How much do the electrons of Hf⁹⁺ repel?

The hafnium ion Hf⁹⁺ has 63 electrons and a fixed nucleus, with H = Σᵢ(−½∇ᵢ² − 72/rᵢ) + W (continuum, nonrelativistic, atomic units), where W sums 1/rᵢⱼ over 1953 pairs. Bound ⟨W⟩ and ⟨Σ1/rᵢ⟩ in an exact ground state, of energy E.

Bounds are rounded outwards (lower ones down, upper ones up). The gap and percentages come from the printed numbers.

The Hartree–Fock determinant [Kr] 4d¹⁰ 4f¹⁴ 5s² 5p ²P° gives E ≤ −14297. So for any number t, a lower bound L on H + tW gives, in the ground state, t⟨W⟩ ≥ L − E ≥ L + 14297. Smearing the 63 electrons to Gaussians of width s lowers their repulsion, and their difference from a screening charge (charges q shaped like exp(−r²/a²)) has a positive Coulomb energy. Dropping that square gives Onsager's inequality W ≥ Σᵢu(rᵢ) − D, with u(r) = maxₛ[Σq erf(r/√(a² + s²))/r − 1/(√(2π)s)] and D = ΣΣqq′/√(π(a² + a′²)). That leaves independent electrons, whose lowest levels we add up. At t = 0, (q, a) = (2, 0.022), (7.4, 0.066), (18, 0.18), (34.5, 0.5) gives D ≤ 5364.70 (the unrounded sum of self-energies near 72.5, 331, 718, 950 and cross terms near 240, 224, 156, 784, 571, 1319). At a few radii, with one term for each Gaussian and the smeared electron's self-energy last, adding the terms as rounded:

r | best s | u(r) | screened charge 72 − ru
0.01 | 0.014 | 82 + 123 + 112 + 78 − 28 = 367 | 68.3
0.03 | 0.019 | 57 + 114 + 111 + 78 − 21 = 339 | 61.8
0.1 | 0.040 | 20.0 + 69.1 + 100.2 + 76.6 − 10.0 = 255.9 | 46.4
0.3 | 0.094 | 6.7 + 24.7 + 57.8 + 68.5 − 4.2 = 153.5 | 26.0
1 | 0.33 | 2.00 + 7.40 + 18.00 + 33.87 − 1.21 = 60.06 | 11.9
3 | 1.3 | 0.67 + 2.46 + 5.99 + 11.47 − 0.31 = 20.28 | 11.2

Lower bounds on the filled levels of −½∇² − 72/r + u are 1s² −2240.00, 2s² −374.32, 2p⁶ −359.90, 3s² −90.07, 3p⁶ −83.23, 3d¹⁰ −70.20, 4s² −22.87, 4p⁶ −19.96, 4d¹⁰ −14.58, 5s² −7.95, 4f¹⁴ −7.47, 5p −7.00, so E ≥ −9208.34 − 5364.70 ≥ −14574. That gap, 277 or 1.9% of the upper bound's size, gets divided by t, so t can't be small, while a large t distorts the atom.

The ground state's kinetic energy is |E| (virial theorem), so rescaling it gives the sharper 2|E| − t⟨W⟩ ≤ 2√(|E||L|). As |E| − √(|E||L|) grows with |E| here, 14297 may stand for |E|. The table shows both versions.

t | L | ⟨W⟩, plain | ⟨W⟩, rescaled
−1 | −21048 | ≤ 6751 | ≤ 6101
−0.95 | −20660 | ≤ 6698 | ≤ 6084
−0.7 | −18816 | ≤ 6456 | ≤ 6014
−0.5 | −17462 | ≤ 6330 | ≤ 6014
−0.3 | −16217 | ≤ 6400 | ≤ 6199
−0.2 | −15638 | ≤ 6705 | ≤ 6555
−0.1 | −15090 | ≤ 7930 | ≤ 7823
0.07 | −14235 | ≥ 885 | ≥ 886
0.15 | −13874 | ≥ 2820 | ≥ 2841
0.2 | −13664 | ≥ 3165 | ≥ 3200
0.3 | −13281 | ≥ 3386 | ≥ 3449
0.5 | −12631 | ≥ 3332 | ≥ 3435
0.7 | −12092 | ≥ 3150 | ≥ 3281

At t = −0.7, with u and D multiplied by 0.3, (q, a) = (1.9, 0.021), (7.7, 0.063), (18.8, 0.16), (34.2, 0.31) gives 0.3D ≤ 2260.14 (the unrounded sum of self-energies near 20.6, 113, 264, 452 and cross terms near 74.6, 74.9, 70.8, 285, 282, 624) and, per electron, the lower bounds 1s² −2464.37, 2s² −546.71, 2p⁶ −541.56, 3s² −213.94, 3p⁶ −211.02, 3d¹⁰ −205.50, 4s² −109.92, 4p⁶ −108.29, 4d¹⁰ −105.21, 4f¹⁴ −100.98, 5s² −66.93, 5p −66.03, so H + tW ≥ −16555.81 − 2260.14 ≥ −18816. Hence ⟨W⟩ ≤ 2(14297 − √(14297 × 18816))/(−0.7) ≤ 6014.

At t = 0.3, with u and D multiplied by 1.3, (q, a) = (4.5, 0.033), (16.8, 0.13), (22.4, 0.42), (12.9, 1.4) gives 1.3D ≤ 5135.73 (the unrounded sum of self-energies near 318, 1126, 620, 61.6 and cross terms near 827, 351, 60.8, 1256, 226, 290) and, per electron, the lower bounds 1s² −2186.13, 2s² −338.75, 2p⁶ −321.03, 3s² −71.78, 3p⁶ −63.89, 3d¹⁰ −48.87, 4s² −13.63, 4p⁶ −10.71, 4d¹⁰ −5.54, 5s² −1.40, 5p⁶ −0.60, 9 at the edge of the continuum −0.01, so H + tW ≥ −8144.95 − 5135.73 ≥ −13281. Hence ⟨W⟩ ≥ 2(14297 − √(14297 × 13281))/0.3 ≥ 3449.

So 3449 ≤ ⟨W⟩ ≤ 6014, around the determinant's 5141. The width is 50% of that value and 9.3 times the energy gap, and rescaling removed 13% of the plain interval. The virial theorem also gives 72⟨Σ1/rᵢ⟩ = ⟨W⟩ + 2|E|, so ⟨Σ1/rᵢ⟩ is between (3449 + 28594)/72 ≥ 445 and (6014 + 29148)/72 ≤ 489. The determinant has 2 × 71.5 + 2 × 16.8 + 6 × 16.8 + 2 × 6.4 + 6 × 6.4 + 10 × 6.3 + 2 × 2.8 + 6 × 2.6 + 10 × 2.4 + 14 × 2.0 + 2 × 1.1 + 1 × 1.0 ≈ 468, subshell by subshell. The ratio of repulsion to nuclear attraction, ⟨W⟩/(⟨W⟩ + 2|E|), lies between 0.105 and 0.174.